A wire network of eight cells at flux 1/5 per square

1 · · · ·
2 · · · ·
3 4 5 6 ·
7 4 4 6 6
8 4 4 4 ·

Equal digits mark the unit squares of one cell, and thin wires follow the cells' outlines. With f = 1/5 flux quanta per square, bound the lowest eigenvalue λ of (−i d/ds − a)², where a is the vector potential along a wire and junctions are Kirchhoff. In a superconductor, λ sets the Little–Parks shift of Tc.

Bounds are rounded outwards (lower ones down, upper ones up). Percentages come from the printed bounds.

From the picture's lower left corner, the junctions are at A(0, 4), B(1, 4), C(0, 3), D(1, 3), E(2, 3), F(3, 3), G(0, 2), H(1, 2), I(3, 2), J(0, 1), K(1, 1), L(4, 1), M(1, 0). A ring of length P whose flux is δ from an integer costs at least (2πδ/P)². Share out each wire's kinetic energy among rings:

cells enclosed | wires | P | flux | level | share | share×level ≥
1 | AB AB′ | 4 | 1/5 | π²/100 | 1/6 | 0.0164
5 | EF EI FI | 4 | 1/5 | π²/100 | 1/3 | 0.0328
6 | FI FL IL | 8 | 3/5 | π²/100 | 1/3 | 0.0328
1, 2 | AB′ AC BD CD | 6 | 2/5 | 4π²/225 | 1/6 | 0.0292
2, 3 | AB AC BD CG DH GH | 6 | 2/5 | 4π²/225 | 1/6 | 0.0292
3, 7 | CD CG DH GJ HK JK | 6 | 2/5 | 4π²/225 | 1/6 | 0.0292
4, 5 | DE DH EF FI HK IL KM LM | 12 | 7/5 | π²/225 | 1/3 | 0.0146
4, 8 | DE DH EI HK IL JK JM LM | 14 | 7/5 | 4π²/1225 | 1/3 | 0.0107
7, 8 | GH GJ HK JM KM | 6 | 2/5 | 4π²/225 | 1/6 | 0.0292
3, 4, 5, 6, 7 | CD CG DE EF FL GJ JK KM LM | 16 | 12/5 | π²/400 | 1/3 | 0.0082

No wire's shares may exceed 1 in all, and each wire collects share×level from every ring through it. The phase θ is for later.

wire | cells beside it | ℓ | θ = 2πf∫x dy | share used | cost per probability
AB | 1, 2 | 1 | 0 | 1/3 | 0.0164 + 0.0292 = 0.0456
AB′ | 1 | 3 | −2π/5 | 1/3 | 0.0164 + 0.0292 = 0.0456
AC | 2 | 1 | 0 | 1/3 | 0.0292 + 0.0292 = 0.0584
BD | 2 | 1 | −2π/5 | 1/3 | 0.0292 + 0.0292 = 0.0584
CD | 2, 3 | 1 | 0 | 2/3 | 0.0292 + 0.0292 + 0.0082 = 0.0666
CG | 3 | 1 | 0 | 2/3 | 0.0292 + 0.0292 + 0.0082 = 0.0666
DE | 4 | 1 | 0 | 1 | 0.0146 + 0.0107 + 0.0082 = 0.0335
DH | 3, 4 | 1 | −2π/5 | 1 | 0.0292 + 0.0292 + 0.0146 + 0.0107 = 0.0837
EF | 5 | 1 | 0 | 1 | 0.0328 + 0.0146 + 0.0082 = 0.0556
EI | 4, 5 | 2 | −4π/5 | 2/3 | 0.0328 + 0.0107 = 0.0435
FI | 5, 6 | 1 | −6π/5 | 1 | 0.0328 + 0.0328 + 0.0146 = 0.0802
FL | 6 | 5 | −18π/5 | 2/3 | 0.0328 + 0.0082 = 0.0410
GH | 3, 7 | 1 | 0 | 1/3 | 0.0292 + 0.0292 = 0.0584
GJ | 7 | 1 | 0 | 2/3 | 0.0292 + 0.0292 + 0.0082 = 0.0666
HK | 4, 7 | 1 | −2π/5 | 1 | 0.0292 + 0.0146 + 0.0107 + 0.0292 = 0.0837
IL | 4, 6 | 2 | −6π/5 | 1 | 0.0328 + 0.0146 + 0.0107 = 0.0581
JK | 7, 8 | 1 | 0 | 5/6 | 0.0292 + 0.0107 + 0.0082 = 0.0481
JM | 8 | 2 | 0 | 1/2 | 0.0107 + 0.0292 = 0.0399
KM | 4, 8 | 1 | −2π/5 | 5/6 | 0.0146 + 0.0292 + 0.0082 = 0.0520
LM | 4 | 4 | −8π/5 | 1 | 0.0146 + 0.0107 + 0.0082 = 0.0335

The cheapest wire bounds the whole, so λ ≥ 0.0335, set by DE and LM. From above, London's trial state has constant modulus. If its phase winds (0, 0, 0, 1, 0, 1, 0, 0) times around the cells, its loop currents 2πj obey Kirchhoff's equations, with lengths as resistances and winding − flux as the source:

4j₁ − j₂ = −1/5
−j₁ + 4j₂ − j₃ = −1/5
−j₂ + 4j₃ − j₄ − j₇ = −1/5
−j₃ + 12j₄ − 2j₅ − 2j₆ − j₇ − j₈ = 1 − 6/5
−2j₄ + 4j₅ − j₆ = −1/5
−2j₄ − j₅ + 8j₆ = 1 − 3/5
−j₃ − j₄ + 4j₇ − j₈ = −1/5
−j₄ − j₇ + 4j₈ = −1/5

Thus j ≈ (−0.0744, −0.0974, −0.1153, −0.0498, −0.0676, 0.0291, −0.1140, −0.0909), and Σj×(right side) ≈ 0.13352. Times 4π², over the total length 32, this gives λ ≤ 0.1648. The windings (0, 0, 0, 2, 0, 1, 0, 0) give the next-lowest value, 0.1788.

Solving on each wire gives an exact count. The levels below k² number Σ⌊kℓ/π⌋ plus the negative pivots of the Hermitian matrix with diagonal Σ cot kℓ and off-diagonals −Σexp(iθ)/sin kℓ.

Here every kℓ is below π, so only the pivots count.

k | pivots, A to M | count
0.3262 | 6.58, 4.53, 6.72, 8.02, 6.01, 4.23, 7.03, 5.88, 2.13, 5.46, 5.20, 0.484, 0.0030 | 0
0.3263 | 6.58, 4.53, 6.72, 8.01, 6.00, 4.23, 7.03, 5.88, 2.13, 5.46, 5.20, 0.482, −0.0053 | 1

The count gives 0.106406 ≤ λ ≤ 0.106472. The rings reach 31% of that upper bound, and London's exceeds it by 55%.

The three methods at this and other fields:

flux f | rings' bound, best shares | λ | London's bound | windings
1/20 | 0.0145 | 0.0334 to 0.0335 | 0.0384 | (0, 0, 0, 0, 0, 0, 0, 0)
1/10 | 0.0270 | 0.0472 to 0.0473 | 0.0481 | (0, 0, 0, 1, 0, 0, 0, 0)
1/5 | 0.0352 | 0.106406 to 0.106472 | 0.165 | (0, 0, 0, 1, 0, 1, 0, 0)
3/10 | 0.0202 | 0.0797 to 0.0798 | 0.266 | (0, 0, 1, 2, 0, 1, 0, 0)
2/5 | 0.0354 | 0.107 to 0.108 | 0.348 | (0, 1, 0, 3, 0, 1, 1, 0)
1/2 | 0.0579 | 0.133 to 0.134 | 0.379 | (0, 1, 0, 3, 1, 1, 1, 0)